Cutting a 12-site piece of the triangular lattice into fragments: lower bounds in the Hubbard model

The sites, with one orbital each, lie on a triangular grid:

       1   2
 3   4   5   6   7
   8       9  10  11
            12

The 20 nearest-neighbour bonds are 1–2, 3–4–5–6–7, 9–10–11, 1–4, 1–5, 2–5, 2–6, 3–8, 4–8, 5–9, 6–9, 6–10, 7–10, 7–11, 9–12 and 10–12. The Hamiltonian is H = −t Σ hᵢⱼ + Σ εᵢnᵢ + U Σ nᵢ↑nᵢ↓, where hᵢⱼ = Σσ (c†ᵢσ cⱼσ + h.c.) hops along a bond. Here t = −1 and U = 8, so energies are in units of |t|. The site energy εᵢ is 3 on sites 3 and 8, and 0 elsewhere.

We bound E₀, the lowest energy of this finite lattice model with 12 electrons, using interacting pieces of at most six sites.

Bounds are rounded outwards (lower ones down, upper ones up), unless marked “about”. Gaps and percentages come from the printed numbers.

From above, the best determinant found, with Sᶻ = 1, gives 2.216 and a Lanczos vector of spin 1 over 853,776 determinants gives E₀ ≤ 1.266, with a hopping energy of −9.08. For a lower bound, put xᵢ = nᵢ − 1 and qᵢ = xᵢ²/2. Since Σxᵢ = 0, the on-site terms equal 8Σqᵢ + 3x₃ + 3x₈ + 6, and any multiple μΣxᵢ can be subtracted. If H is cut into pieces, E₀ is at least the sum of their lowest eigenvalues, each taken over all electron numbers N and spins S (Anderson's bound).

Start with the bonds. Each term is shared equally among those of the 20 pieces that contain it. Here μ = 1.2, which leaves a constant of 6. Like pieces share a row.

piece | how many | N, S | energy ≥
h₁₂ + (8/3)(q₁ + q₂) − 0.4(x₁ + x₂) | 1 | 2, 0 | −1.071
h₁₄ + (8/3)q₁ + 2q₄ − 0.4x₁ − 0.3x₄ | 1 | 2, 0 | −1.150
h₁₅ + (8/3)q₁ + 1.6q₅ − 0.4x₁ − 0.24x₅ | 5 | 2, 0 | −1.203
h₃₄ + 4q₃ + 2q₄ + 0.9x₃ − 0.3x₄ | 2 | 2, 0 | −1.075
h₃₈ + 4(q₃ + q₈) + 0.9(x₃ + x₈) | 1 | 2, 0 | −0.829
h₄₅ + 2q₄ + 1.6q₅ − 0.3x₄ − 0.24x₅ | 4 | 2, 0 | −1.294
h₅₆ + 1.6(q₅ + q₆) − 0.24(x₅ + x₆) | 2 | 2, 0 | −1.355
h₇,₁₁ + (8/3)q₇ + 4q₁₁ − 0.4x₇ − 0.6x₁₁ | 1 | 2, 0 | −0.939
h₉,₁₂ + 2q₉ + 4q₁₂ − 0.3x₉ − 0.6x₁₂ | 1 | 2, 0 | −1.005
h₁₀,₁₁ + 1.6q₁₀ + 4q₁₁ − 0.24x₁₀ − 0.6x₁₁ | 2 | 2, 0 | −1.049

So E₀ ≥ 6 − 1.071 − 1.150 − 5×1.203 − 2×1.075 − 0.829 − 4×1.294 − 2×1.355 − 0.939 − 1.005 − 2×1.049 = −17.143. The pieces' ground states disagree: ⟨q₁₀⟩ is 0.109 in {10, 11} but 0.157 in {6, 10} (the symmetry-averaged trial state has 0.055). Moving a little of a term to the piece where it contributes the higher energy raises the sum.

The next table tunes the shares, then adds a free-electron piece that spans the whole graph (its minimum is −Σ|one-electron levels|), and then lets overlapping pieces trade terms Sᵢ·Sⱼ, xᵢxⱼ and longer hops that cancel in the sum. Each entry has its own tuned μ. A piece that lies inside a larger one is dropped.

pieces | how many | sites in each | equal | tuned | free piece | trades | gap/hopping energy | seconds
bonds | 20 | 2 | −17.13 | −16.65 | −8.32 | −8.32 | 106% | 3.8
stars (a site and its neighbours) | 5 | 5–6 | −0.98 | 0.54 | 0.54 | 0.63 | 7.0% | 19
connected triples | 37 | 3 | −7.48 | −2.71 | −2.68 | −2.52 | 42% | 14
triangles | 9 | 3 | −4.02 | −3.09 | −2.94 | −2.89 | 46% | 1.4
connected sets of four | 67 | 4 | −6.65 | −0.68 | −0.68 | −0.46 | 19% | 180
fused triangles (joined in pairs where they share a bond) | 8 | 3–4 | −2.46 | −1.04 | −1.04 | −0.91 | 24% | 2.6

For the stars, the three steps remove 68%, 0% and 4% of the equal shares' gap. Without the free piece, the tuned bonds do worse than simply dropping U, which gives about −15.98.

Here is a whole certificate on the stars, with the shares from the column “tuned” rounded. Here μ = 0.49, which leaves a constant of 6. A piece's slack is its mean in the trial state less its bound.

piece | copies | N, S | energy ≥ | slack
h₁₂ + 0.44h₁₄ + 0.92(h₁₅ + h₂₅) + 0.66h₂₆ + 0.46h₄₅ + 0.61h₅₆ + 0.49h₅₉ + 0.24h₆₉ + 7.17q₁ + 7.34q₂ + 0.79q₄ + 6.47q₅ + 1.97q₆ + 1.61q₉ − 0.58x₁ − 0.44x₂ − 0.26x₄ − 0.42x₅ − 0.23x₆ − 0.24x₉ | 1 | 7, 1/2 | −1.481 | 0.253
0.56h₁₄ + 0.08h₁₅ + h₃₄ + h₃₈ + h₄₈ + 0.54h₄₅ + 0.83q₁ + 8(q₃ + q₈) + 7.21q₄ + 0.37q₅ + 0.09x₁ + 2.51(x₃ + x₈) − 0.23x₄ + 0.12x₅ | 1 | 5, 1/2 | −1.223 | 0.101
0.08h₂₅ + 0.34h₂₆ + 0.3h₅₆ + 0.11h₅₉ + 0.36h₆₇ + 0.32h₆₉ + 0.22h₆,₁₀ + 0.04h₇,₁₀ + 0.07h₉,₁₀ + 0.66q₂ + 0.45q₅ + 4.79q₆ + 0.9q₇ + 0.69q₉ + 0.2q₁₀ − 0.05x₂ − 0.02x₅ − 0.29x₆ − 0.15x₇ + 0.01x₉ − 0.03x₁₀ | 1 | 7, 1/2 | −0.498 | 0.148
0.09h₅₆ + 0.4h₅₉ + 0.29h₆₉ + 0.12h₆,₁₀ + 0.37h₉,₁₀ + 0.59h₉,₁₂ + 0.27h₁₀,₁₂ + 0.71q₅ + 0.43q₆ + 4.8q₉ + 0.67q₁₀ + 3.48q₁₂ − 0.17x₅ − 0.06x₆ − 0.18x₉ − 0.03x₁₀ − 0.16x₁₂ | 1 | 5, 1/2 | −0.620 | 0.117
0.64h₆₇ + 0.15h₆₉ + 0.66h₆,₁₀ + 0.96h₇,₁₀ + h₇,₁₁ + h₁₀,₁₁ + 0.56h₉,₁₀ + 0.41h₉,₁₂ + 0.73h₁₀,₁₂ + 0.81q₆ + 7.1q₇ + 0.9q₉ + 7.13q₁₀ + 8q₁₁ + 4.52q₁₂ + 0.09x₆ − 0.34x₇ − 0.08x₉ − 0.43x₁₀ − 0.49x₁₁ − 0.33x₁₂ | 1 | 7, 1/2 | −1.649 | 0.118

So E₀ ≥ 6 − 1.481 − 1.223 − 0.498 − 0.620 − 1.649 = 0.529. The slacks add up to 0.737, which is this certificate's gap, and 34% of that lies in the piece on {1, 2, 4, 5, 6, 9}. The best entry in the table of all the cuts gives 0.63 ≤ E₀ ≤ 1.266.